Exactly solvable pieces for the spin-1 Heisenberg model on the J₁–J₂ diamond lattice, J = (1, 1/2)

Spins 1 sit on the infinite J₁–J₂ diamond lattice. Its 3D cell has two sites (A1, A2), and A2(1,0,0) is A2 shifted by (1,0,0) cells. Each cell's 16 bonds form two symmetry classes:
class 1, J₁ = 1: A1–A2, A1–A2(1,0,0), A1–A2(0,1,0), A1–A2(0,0,−1) (first neighbours, making a connected net)
class 2, J₂ = 1/2: A1–A1(1,0,0), A1–A1(0,1,0), A1–A1(0,0,1), A1–A1(1,−1,0), A1–A1(1,0,1), A1–A1(0,1,1), A2–A2(1,0,0), A2–A2(0,1,0), A2–A2(0,0,1), A2–A2(1,−1,0), A2–A2(1,0,1), A2–A2(0,1,1) (second neighbours, making separate nets)
H = Σ J Sᵢ·Sⱼ counts each bond once, with ħ = 1. Bound the ground-state energy per site, e.

Decimal bounds are rounded outwards (lower ones down, upper ones up). Gaps and percentages come from the printed numbers.

Let cₖ be the mean of ⟨S·S⟩ over class k. The classes have 2 and 6 bonds per site, so e = 2c₁ + 3c₂. An operator inequality on a small piece, averaged over its symmetry copies, constrains c₁ and c₂ in any state. Minimizing e under such constraints gives a lower bound. A piece's sites are numbered as listed, and a sum of spins shares its letter with its quantum number.

Single bonds allow −2 ≤ c₁, c₂ ≤ 1, so e ≥ −10, with the optimum c = (−2, −2).

Stars.
(a) On the four-arm star {A1, A2, A2(1,0,0), A2(0,1,0), A2(0,0,−1)}, K = S₂+S₃+S₄+S₅ and T = S₁+K give S₁·K = (1/2)T(T+1) − (1/2)K(K+1) − 1, with minimum −5 at (K, T) = (4, 3) (next −4 at (3, 2), then −3 at (2, 1)). Its four bonds of class 1 give 4c₁ ≥ −5, which the last optimum's −8 violates.
(b) On the 16-arm star {A1, A2, A1(1,0,0), A1(−1,0,0), A1(0,1,0), A1(0,−1,0), A1(0,0,1), A1(0,0,−1), A2(1,0,0), A2(0,1,0), A2(0,0,−1), A1(1,−1,0), A1(−1,1,0), A1(1,0,1), A1(−1,0,−1), A1(0,1,1), A1(0,−1,−1)}, K = S₂+…+S₁₇ and T = S₁+K give S₁·K = (1/2)T(T+1) − (1/2)K(K+1) − 1, with minimum −17 at (K, T) = (16, 15) (next −16 at (15, 14), then −15 at (14, 13)). Its four class-1 and twelve class-2 bonds give 4c₁ + 12c₂ ≥ −17, which the last optimum's −32 violates.
By (a) and (b), e = (1/4)(4c₁) + (1/4)(4c₁ + 12c₂) ≥ −5/4 − 17/4 = −11/2, now at c = (−5/4, −1).

Simplices.
(c) On the 5-site simplex {A1, A2, A1(−1,0,0), A1(0,−1,0), A1(0,0,1)}, T = S₁+…+S₅ gives (the sum of all pairs' products among S₁, S₂, S₃, S₄, S₅) = (1/2)T(T+1) − 5, with minimum −5 at T = 0 (next −4 at 1, then −2 at 2). Its bonds 1–2, 2–3, 2–4, 2–5 (class 1) and 1–3, 1–4, 1–5, 3–4, 3–5, 4–5 (class 2) give 4c₁ + 6c₂ ≥ −5, which the last optimum's −11 violates.
By (c), e = (1/2)(4c₁ + 6c₂) ≥ −5/2, now at c = (−5/4, 0).

Complete multipartite pieces gain nothing, as c = (−5/4, 0) still satisfies all 5 inequalities kept for these pieces, which aren't listed here.

Pieces with weighted inner bonds.
(d) On the 8-site piece {A1, A2, A1(−1,0,0), A1(0,−1,0), A1(0,0,1), A2(1,0,0), A2(0,1,0), A2(0,0,−1)}, K = S₁+S₂, L = S₃+S₄+S₅, M = S₆+S₇+S₈, N = L+M and T = K+N give 3K·N + 2(S₆·S₇ + S₆·S₈ + S₇·S₈) + 2(S₃·S₄ + S₃·S₅ + S₄·S₅) + 6S₁·S₂ = (3/2)T(T+1) − (3/2)N(N+1) + M(M+1) + L(L+1) + (3/2)K(K+1) − 24, with minimum −24 at (K, L, M, N, T) = (0, 0, 0, 0, 0), (2, 2, 2, 4, 2), (2, 2, 3, 5, 3) and (2, 3, 3, 6, 4) (next −23 at (1, 1, 1, 2, 1)), up to swapping like groups of sites. Its seven class-1 and twelve class-2 bonds, counted with their weights, give 24c₁ + 30c₂ ≥ −24, which the last optimum's −30 violates.
(e) On the 8-site piece {A1, A2, A1(−1,0,0), A1(0,−1,0), A1(0,0,1), A2(1,0,0), A2(0,1,0), A2(0,0,−1)}, K = S₁+S₂, L = S₃+S₄+S₅, M = S₆+S₇+S₈, N = L+M and T = K+N give 3K·N + 3(S₆·S₇ + S₆·S₈ + S₇·S₈) + 3(S₃·S₄ + S₃·S₅ + S₄·S₅) + 4S₁·S₂ = (3/2)T(T+1) − (3/2)N(N+1) + (3/2)M(M+1) + (3/2)L(L+1) + (1/2)K(K+1) − 26, with minimum −26 at (K, L, M, N, T) = (0, 0, 0, 0, 0), (2, 1, 1, 2, 0), (2, 1, 2, 3, 1) and (2, 2, 2, 4, 2) (next −25 at (1, 0, 1, 1, 0) and (1, 1, 1, 2, 1)), up to swapping like groups of sites. Its seven class-1 and twelve class-2 bonds, counted with their weights, give 22c₁ + 36c₂ ≥ −26, which the last optimum's −55/2 violates.
By (d) and (e), e = (1/34)(24c₁ + 30c₂) + (1/17)(22c₁ + 36c₂) ≥ −12/17 − 26/17 = −38/17, now at c = (−7/17, −8/17).

Trial states give upper bounds.
Point the spins in a plane, with A1 at 0°, A2 at 120°, and turn them by 0°, 120° and 180° per cell along the three axes. Then c₁ = (1/4)cos 60° + (3/4)cos 120° and c₂ = (1/6)cos 0° + (1/6)cos 60° + (1/3)cos 120° + (1/3)cos 180°, so e ≤ −5/4 = −1.25.
Put A2 down and A1 up, reversing with each step along the third axis. Then 3 of 4 and 6 of 12 bonds are antiparallel, so c = (−1/2, 0) and e ≤ −1.
On each antiparallel bond, with i up and j down, now apply exp(−2iθ SˣᵢSʸⱼ), and write s = sin θ, u = cos θ. These gates commute, and a partner of spin S shortens a site's mean spin by u^(2S). Summing 2S over a site's partners gives m = 18. With g = uᵐ⁻¹, a gated bond's ⟨S·S⟩ is multiplied by gᵢgⱼ + s(gᵢ + gⱼ), and any other's by u^(2S) for each partner that its ends don't share:
  c₁ = (1/4)u¹² − (3/4)u³⁴ − (3/2)su¹⁷
  c₂ = (1/2)u²⁴ − (1/2)u³⁴ − su¹⁷
At s = 0.09, c ≈ (−0.54104, −0.06592) and e ≤ −1.2798.
Or isolate the bond {A1, A2}, repeated in every cell. Rotation-averaged ground states make all other bonds vanish. So e ≤ (−2)/2 = −1.

Each row keeps the pieces above it, except in the last column. Gaps run from the exact fractions above to the −1.2798 of the gated state, relative to its magnitude.
pieces added | inequalities kept for these pieces (the strongest for each left side) | e ≥ | gap | e ≥ from these and single bonds
single bonds | 4 | −10.0000 | 681% | −10.0000
stars | 4 | −5.5000 | 330% | −5.5000
simplices | 4 | −2.5000 | 95% | −2.5000
complete multipartite pieces | 5 | −2.5000 | 95% | −5.8889
pieces with weighted inner bonds | 156 | −2.2353 | 75% | −2.2353
The last column also rests on:
  2c₁ + 8c₂ ≥ −12, from equal weights on the complete bipartite graph of 2 + 5 sites {A1, A1(1,0,0), A1(0,1,0), A1(0,0,−1), A2(1,0,0), A1(1,−1,0), A1(1,0,1)}
  6c₁ + 6c₂ ≥ −14, from equal weights on the complete bipartite graph of 2 + 6 sites {A1, A2, A1(−1,0,0), A1(0,−1,0), A1(0,0,1), A2(1,0,0), A2(0,1,0), A2(0,0,−1)}
  for complete multipartite pieces, e = (1/6)(2c₁ + 8c₂) + (5/18)(6c₁ + 6c₂) ≥ −2 − 35/9 = −53/9
Of the inequalities kept in all rows together, 162 aren't printed above, as no bound in the table needs them.

So −2.2353 ≤ e ≤ −1.2798. The gated state leaves slack 9.0374 in (d) and 11.7240 in (e). Multiplied by 1/34 and 1/17, that is 28% and 72% of the gap of 0.9555. With e ≤ −1.2798, single bonds and the lettered inequalities force c₁ ≥ −1.250; −1.334 ≤ c₂ ≤ 0.407.

Varying J₂ alone also uses:
  8c₁ + 6c₂ ≥ −7, from weights 2 (1–2, 1–3, 1–4, 1–5) and 1 (2–3, 2–4, 2–5, 3–4, 3–5, 4–5) on the 5-site simplex {A1, A2, A2(1,0,0), A2(0,1,0), A2(0,0,−1)}
  4c₁ + 12c₂ ≥ −8, from weights 2 (2–3, 2–4, 2–5, 3–4, 3–5, 4–5) and 1 (1–2, 1–3, 1–4, 1–5) on the 5-site simplex {A1, A2, A2(1,0,0), A2(0,1,0), A2(0,0,−1)}
  12c₁ + 6c₂ ≥ −10, from weights 3 (1–2, 1–3, 1–4, 1–5) and 1 (2–3, 2–4, 2–5, 3–4, 3–5, 4–5) on the 5-site simplex {A1, A2, A2(1,0,0), A2(0,1,0), A2(0,0,−1)}
  16c₁ + 6c₂ ≥ −14, from weights 4 (1–2, 1–3, 1–4, 1–5) and 1 (2–3, 2–4, 2–5, 3–4, 3–5, 4–5) on the 5-site simplex {A1, A2, A2(1,0,0), A2(0,1,0), A2(0,0,−1)}
  58c₂ ≥ −36, from weights 6 (1–2, 3–4, 5–6) and 5 (1–3, 1–4, 1–5, 1–6, 2–3, 2–4, 2–5, 2–6) on the 6-site piece {A1, A1(1,0,0), A1(0,1,0), A1(0,0,−1), A1(1,−1,0), A1(1,0,1)}
The bound is then a broken line:
J₂ | optimal c | e ≥
0 to 1/8 | (−5/4, 1) | −5/2 + 6J₂
1/8 to 1/6 | (−1, 1/3) | −2 + 2J₂
1/6 to 1/4 | (−3/4, −1/6) | −3/2 − J₂
1/4 to 5/12 | (−11/16, −1/4) | −11/8 − (3/2)J₂
5/12 to 6/11 | (−7/17, −8/17) | −14/17 − (48/17)J₂
6/11 to 1 | (−1/5, −3/5) | −2/5 − (18/5)J₂
1 to 2 | (−4/29, −18/29) | −8/29 − (108/29)J₂